The second electron miniband of a CdZnSe/ZnSe superlattice with six layers in 19 nm

At zero in-plane momentum, an electron's envelope u(z) has H = −(d/dz) p (d/dz) + V, with p = (38.1/m) meV nm² for a relative mass m. These model layers repeat without end:

layer | material | d (nm) | V (meV) | m
1 | ZnSe | 1.5 | 250 | 0.16
2 | Cd0.3Zn0.7Se | 7 | 0 | 0.14
3 | Cd0.15Zn0.85Se | 2 | 120 | 0.15
4 | ZnSe | 1.5 | 250 | 0.16
5 | Cd0.3Zn0.7Se | 5 | 0 | 0.14
6 | Cd0.15Zn0.85Se | 2 | 120 | 0.15

Enclose miniband 2 for all Bloch vectors, in meV.

All bounds are rounded outwards (lower ones down, upper ones up). Widths, gaps and percentages come from the printed bounds.

A free (Neumann) cut lets u jump, so it can only lower the levels. A hard (Dirichlet) one forces u = 0, and can only raise them. Neither leaves any dependence on the Bloch vector. Cutting all six interfaces leaves boxes with levels V + p(jπ/d)², from j = 0 if free and j = 1 if hard. Here p ≈ 238.13, 272.143, 254.0, 238.13, 272.143, 254.0 and pπ²/d² ≈ 1045, 54.82, 626.7, 1045, 107.4, 626.7. Rounded outwards, the free levels start 0, 0, 54 and the hard ones 55, 108, 220.

Cutting through the middles of layers 1 and 4 leaves two wells.

between layers | lowest free levels ≥ | lowest hard levels ≤
1 and 4 | 25.14, 97.01 | 31.44, 122.33
4 and 1 | 38.42, 140.83 | 50.87, 190.91

Sorted, these put miniband 2 in [38.42, 50.87] and miniband 3 above 97.01, which proves a gap between them.

Each level is certified by a count. A layer's solution with end values u and w gives ⟨H − E⟩ = a(u² + w²) − 2buw, where q = √(|E − V|/p), a = pq cot qd and b = pq/sin qd (hyperbolic if E < V). Adding these forms gives an exact Schur complement, a cyclic matrix in which neighbouring interfaces couple by −b (the last by +b if u is antiperiodic). So the levels below E number Σ ⌊qd/π⌋, over layers with E > V, plus that matrix's negative pivots (Wittrick–Williams).

By Floquet theory the bottom of miniband 2 is the second antiperiodic level. At E = 44.25, with p and q unrounded in the later columns:

layer | E − V | q | qd | a | b
1 | −205.75 | 0.9295 | 1.394 | 250.3592 | 116.9852
2 | 44.25 | 0.4032 | 2.823 | −332.3141 | 349.9642
3 | −75.75 | 0.5461 | 1.092 | 173.8916 | 104.8703
4 | −205.75 | 0.9295 | 1.394 | 250.3592 | 116.9852
5 | 44.25 | 0.4032 | 2.016 | −52.3851 | 121.5999
6 | −75.75 | 0.5461 | 1.092 | 173.8916 | 104.8703

From the interface before layer 1, the diagonal is 424.2508, −81.9549, −158.4225, 424.2508, 197.9741, 121.5065 and the corner entry 104.8703. These rounded entries have pivots 424, −114, 914, 412, 165, 0.016, of the same signs as the exact ones, so the count is 0 + 1 = 1 and the bottom is above 44.25.

The top of miniband 2 is the second periodic level. At E = 45.02:

layer | E − V | q | qd | a | b
1 | −204.98 | 0.9278 | 1.392 | 250.052 | 117.112
2 | 45.02 | 0.4067 | 2.847 | −364.928 | 381.345
3 | −74.98 | 0.5433 | 1.087 | 173.448 | 105.067
4 | −204.98 | 0.9278 | 1.392 | 250.052 | 117.112
5 | 45.02 | 0.4067 | 2.034 | −55.233 | 123.704
6 | −74.98 | 0.5433 | 1.087 | 173.448 | 105.067

From the interface before layer 1, the diagonal is 423.500, −114.876, −191.480, 423.500, 194.819, 118.215 and the corner entry −105.067. These rounded entries have pivots 424, −147, 796, 410, 161, −0.016, of the same signs as the exact ones, so the count is 0 + 2 = 2 and the top is below 45.02.

Bisecting on the same count gives the levels for each choice of cut:

cut at | bottom ≥ | top ≤ | excess over the last row's width | time
every interface | 0 | 108 | 1.4×10⁴% | –
every barrier | 38.42 | 50.87 | 1521% | 0.3 s
middle of layer 1 only | 43.82 | 45.34 | 98% | 83 ms on average
middle of layer 2 only | 30.7 | 98.4 | 8715% | –
middle of layer 3 only | 44.06 | 45.11 | 37% | –
middle of layer 4 only | 39.0 | 50.1 | 1345% | –
middle of layer 5 only | 40.2 | 105.8 | 8442% | –
middle of layer 6 only | 35.7 | 53.3 | 2192% | –
no cut | 44.251 | 45.019 | – | 67 ms

The free cut in layer 4 loses about 5.3 at the bottom. Adding γu² just after it and subtracting γu² just before it changes nothing in the uncut crystal, but makes the bound 42.592 at γ = 95, 44.250 at γ = 190 and 29.347 at γ = 380 meV nm. These γ are chosen from the uncut crystal's edge state, as about half, once and twice its p(du/dz)/u ≈ 191 there.

With no cut, the bottom is also at most 44.252 and the top at least 45.018, so the width lies in [0.766, 0.768]. Miniband 1 ends in [28.350, 28.351], so the gap below lies in [15.900, 15.902]. Miniband 3 starts in [105.855, 105.856], so the gap above lies in [60.836, 60.838].